Free energy of a spin-1 Heisenberg cluster of six sites

Quantum spins a, b, c, d, e, f of size 1 have H = ΣJ S·S′ = a·b + a·c + a·d + a·e + a·f + b·c + c·d + c·f + d·e. With ħ and Boltzmann's constant 1, bound F = −T ln Z at T = 2.

Bounds are rounded outwards (lower ones down, upper ones up), and the gaps between them come from the printed numbers.

There are 3⁶ = 729 states. With X = S(S + 1) = 2, the means mₙ of Hⁿ over them are m₁ = 0, m₂ = ΣJ²XX′/3 = (9×2²)/3 = 12 and, with four triangles, abc, acd, acf and ade, m₃ = (2/3)ΣΠ(JX) − ΣJ³XX′/6 = (2/3)(4×8) − 36/6 = 46/3. Exact integer traces give the next ones as 3640/9, 34310/27, 61352/3, 7898002/81.

Adding angular momenta, a·(b + f) ≥ −3, c·(a + b + d + f) ≥ −5 and (a·d + a·e + d·e) ≥ −3, so H ≥ −11. Parallel spins give the ceiling 9.

Z/729 is the mean over the spectrum of φ(x) = exp(−(1/2)x), whose derivatives alternate in sign. A Gauss, Radau or Lobatto rule replaces the spectrum by a few weighted nodes with the same first K moments. It fixes none, one or both of those two ends as nodes, and the others are the roots of an orthogonal polynomial. By Hermite's remainder it overestimates Z if it has a node at −11, and otherwise underestimates it.
K = 2: Radau gives (12/133) φ(−11) + (121/133) φ(12/11) ≈ 22.077 + 0.527, so F ≥ −19.420.
   Radau gives (27/31) φ(−4/3) + (4/31) φ(9) ≈ 1.6964 + 0.0014, so F ≤ −14.242.
K = 3: Lobatto gives (207/5506) φ(−11) + 0.8726 φ(−118/261) + (443/4934) φ(9) ≈ 9.199 + 1.094 + 0.001, so F ≥ −17.847.
   Gauss, from the roots of 18x² − 23x − 216, gives 0.5907 φ(−2.884) + 0.4093 φ(4.161) ≈ 2.498 + 0.051, so F ≤ −15.054.
K = 4: Radau, from the roots of 6645x² − 20413x − 66734, gives 0.013522 φ(−11) + 0.68725 φ(−1.9857) + 0.2992 φ(5.058) ≈ 3.3087 + 1.8548 + 0.0239, so F ≥ −16.476.
   Radau, from the roots of 3105x² + 5787x − 24254, gives 0.3970 φ(−3.878) + 0.5564 φ(2.014) + 0.04656 φ(9) ≈ 2.760 + 0.203 + 0.001, so F ≤ −15.356.
K = 5: Lobatto, from the roots of 1295073x² + 389775x − 11031206, gives 0.0056767 φ(−11) + 0.50144 φ(−3.073) + 0.45481 φ(2.772) + 0.038069 φ(9) ≈ 1.389 + 2.331 + 0.114 + 0.0004, so F ≥ −15.872.
   Gauss, from the roots of x³ − 2.36639x² − 30.6800x + 13.0634, gives 0.252466 φ(−4.71999) + 0.6066 φ(0.4148) + 0.1409 φ(6.672) ≈ 2.6738 + 0.4930 + 0.0050, so F ≤ −15.491.
K = 6: Radau, from the roots of x³ − 4.478x² − 24.19x + 34.27, gives 0.0026284 φ(−11) + 0.35332 φ(−3.921) + 0.53835 φ(1.217) + 0.10570 φ(7.182) ≈ 0.643 + 2.510 + 0.293 + 0.003, so F ≥ −15.660.
   Radau, from the roots of x³ + 2.1909x² − 22.186x − 22.535, gives 0.1492 φ(−5.486) + 0.5624 φ(−0.9643) + 0.2605 φ(4.260) + 0.02790 φ(9) ≈ 2.318 + 0.911 + 0.031 + 0.0003, so F ≤ −15.546.

Twenty traces took 0.4 s. Gaps are relative to −T ln 729 − F, which is 2.39 at the last row's midpoint, and K = 11 is skipped.
K | F ≥ | F ≤ | gap
6 | −15.660 | −15.546 | 4.8%
7 | −15.590 | −15.562 | 1.2%
8 | −15.5740 | −15.5672 | 0.28%
9 | −15.5695 | −15.5682 | 0.054%
10 | −15.56882 | −15.56855 | 0.011%
12 | −15.5686049 | −15.5685982 | 0.00028%
13 | −15.56859990 | −15.56859916 | 3.1×10⁻⁵%
For the lower bound at K = 6, the bond-by-bond floor −18 gives −16.017, and the floor −7.89 from a certified diagonalization gives −15.598.

The susceptibility has χT = tr M²e^(−H/T)/Z, with M = ΣSᶻ. The same rules bound that trace, on the spectrum weighted by M², and it is divided by the opposite bound on Z. The mean of M² over all states is ΣX/3 = 4, that of M²H is (2/9)ΣJXX′ = 8, and higher powers of H give 1892/27, 9928/27, 86372/27, 5459624/243. With K = 12:
T | F ≥ | F ≤ | χT ≥ | χT ≤
8 | −53.443 | −53.442 | 3.162 | 3.163
4 | −27.704 | −27.703 | 2.593 | 2.594
2 | −15.569 | −15.568 | 1.930 | 1.931
1 | −10.483 | −10.477 | 1.36 | 1.38
1/2 | −9.19 | −8.73 | 0.39 | 3.80